Freezing one spin at a time: a lower bound for a 12-site piece of the triangular lattice in the Hubbard model

The sites, with one orbital each, lie on a triangular grid:

 1   2   3   4       5
   6       7   8   9  10
                11  12

The 18 nearest-neighbour bonds are 1–2–3–4, 7–8–9–10, 11–12, 1–6, 2–6, 3–7, 4–7, 4–8, 5–9, 5–10, 8–11, 9–11, 9–12 and 10–12. The Hamiltonian is H = −Σ tᵢⱼhᵢⱼ + U Σ nᵢ↑nᵢ↓, where hᵢⱼ = Σσ (c†ᵢσ cⱼσ + h.c.) hops along a bond. The hopping tᵢⱼ is 2 on 1–2 and 2–6, and 1 on the other bonds, with U = 8.

We bound E₀, the lowest energy of this finite lattice model with 14 electrons, from below using only 12×12 matrices.

Bounds are rounded outwards (lower ones down, upper ones up), unless marked “about”. Gaps and percentages come from the printed numbers.

The one-electron levels are −3.564, −3.332, −2.359, −0.856, −0.112, 0.631, 1 (twice), 1.333, 1.550, 2.023 and 2.687, so 14 free electrons leave an open shell, with two in the two orbitals at 1. Minimizing the one-body part and the interaction separately gives about −1.18. From above, the best determinant found, with Sᶻ = 2, gives 7.908 and a Lanczos vector of spin 1 over 627,264 determinants gives E₀ ≤ 6.398, a correlation energy of 1.510.

Every multiplet has a state with seven electrons of each spin. Write H = H↑ + H↓, where H↑ has the up spins' one-body terms and half of the interaction. The down electrons don't move in H↑ (a Falicov–Kimball model), so its minimum is found by freezing them on seven sites, raising those by 4, and filling the lowest seven levels. H↓ has the same minimum. There are 792 patterns, in 428 symmetry classes, and all were bounded in interval arithmetic in 0.01 s. These are the lowest eight and the highest two. A bond is cut if just one of its ends holds a frozen electron.

frozen on | equivalent patterns | bonds cut | moving electrons there | energy ≥
{1, 2, 6, 8, 9, 11, 12} | 1 | 6 | 2.14 | 1.3386
{1, 2, 4, 6, 7, 8, 9} | 1 | 8 | 2.16 | 1.4809
{1, 2, 6, 9, 10, 11, 12} | 1 | 5 | 2.13 | 1.4955
{1, 2, 4, 6, 8, 9, 11} | 2 | 8 | 2.16 | 1.5320
{1, 2, 5, 6, 8, 9, 10} | 1 | 7 | 2.19 | 1.5350
{1, 2, 6, 8, 9, 10, 11} | 1 | 8 | 2.19 | 1.5400
{1, 2, 3, 4, 6, 7, 9} | 1 | 7 | 2.15 | 1.5713
{1, 2, 6, 8, 9, 10, 12} | 1 | 8 | 2.18 | 1.5979
{1, 3, 4, 5, 10, 11, 12} | 4 | 11 | 2.36 | 3.8529
{3, 4, 5, 8, 10, 11, 12} | 2 | 9 | 2.34 | 3.9060

With {1, 2, 6, 8, 9, 11, 12} frozen, the filled levels are −2.302, −1.598, 0.157, 0.826, 1, 1.204 and 2.052, and the next is 4.308. Before rounding, the filled levels add up to the table's first energy, so E₀ ≥ 2×1.3386 = 2.6772. That closes 51% of the distance from −1.18 to the upper bound and leaves 246% of the correlation energy.

Nothing yet makes the frozen and the moving electrons share one density, as the two spins do at Sᶻ = 0 in any multiplet. Adding Σ wᵢ(nᵢ↑ − nᵢ↓) to H↑ and subtracting it from H↓ leaves H unchanged, and keeps the halves mirror images. A moving electron now pays wᵢ and a frozen one −wᵢ. The table gives mean densities per spin and site for the pattern above, each rounded on its own, and tuned values of w, with w₁ = 0.

equivalent sites | frozen | moving | trial state | w
1, 6 | 1 | 0.30 | 0.56 | 0
2 | 1 | 0.41 | 0.56 | −0.2
3 | 0 | 0.98 | 0.64 | 0.23
4, 7 | 0 | 0.97 | 0.58 | 0.13
5 | 0 | 0.98 | 0.57 | 0.29
8 | 1 | 0.24 | 0.58 | 0.12
9 | 1 | 0.30 | 0.58 | −0.1
10 | 0 | 0.96 | 0.58 | 0.21
11 | 1 | 0.38 | 0.60 | 0.22
12 | 1 | 0.21 | 0.59 | 0.18

lowest patterns now | bonds cut | filled levels' sum ≥ | Σw over the pattern | energy ≥
{1, 2, 3, 4, 6, 7, 11} | 5 | 2.6117 | 0.51 | 2.1017
{1, 2, 3, 4, 5, 6, 7} | 4 | 2.6818 | 0.58 | 2.1018
{1, 2, 3, 4, 6, 7, 8} | 2 | 2.5129 | 0.41 | 2.1029
{1, 2, 4, 5, 6, 7, 8} | 7 | 2.5742 | 0.47 | 2.1042
{1, 2, 5, 6, 9, 10, 12} | 4 | 2.4879 | 0.38 | 2.1079
{1, 2, 6, 9, 10, 11, 12} | 5 | 2.4199 | 0.31 | 2.1099

So E₀ ≥ 2×2.1017 = 4.2034, and the gap shrinks by 41%, to 145% of the correlation energy. For other U and electron numbers N the same steps give:

U | N | a lowest pattern at w = 0 | bonds cut | E₀ ≥ | with tuned w | E₀ ≤ (determinant)
−4 | 14 | {1, 3, 5, 6, 8, 11, 12} | 13 | −38.774 | −38.286 | −36.405
0.5 | 14 | {1, 2, 6, 8, 9, 10, 11} | 8 | −15.626 | −15.357 | −15.220
2 | 14 | {1, 2, 6, 8, 9, 10, 11} | 8 | −11.290 | −10.540 | −9.459
4 | 14 | {1, 2, 6, 8, 9, 11, 12} | 6 | −6.226 | −5.032 | −2.582
16 | 14 | {1, 2, 6, 8, 9, 11, 12} | 6 | 19.302 | 20.824 | 24.822
8 | 8 | {1, 3, 5, 12} | 10 | −15.627 | −14.877 | −11.395
8 | 10 | {1, 4, 7, 10, 11} | 12 | −13.033 | −12.211 | −9.007
8 | 12 | {2, 4, 7, 9, 10, 11} | 14 | −8.112 | −7.759 | −4.841
8 | 16 | {1, 2, 6, 8, 9, 10, 11, 12} | 5 | 18.564 | 19.647 | 21.759
8 | 18 | {1, 2, 3, 6, 8, 9, 10, 11, 12} | 6 | 36.218 | 37.330 | 38.408
8 | 20 | {1, 2, 3, 4, 5, 6, 7, 8, 9, 12} | 6 | 54.712 | 55.632 | 56.404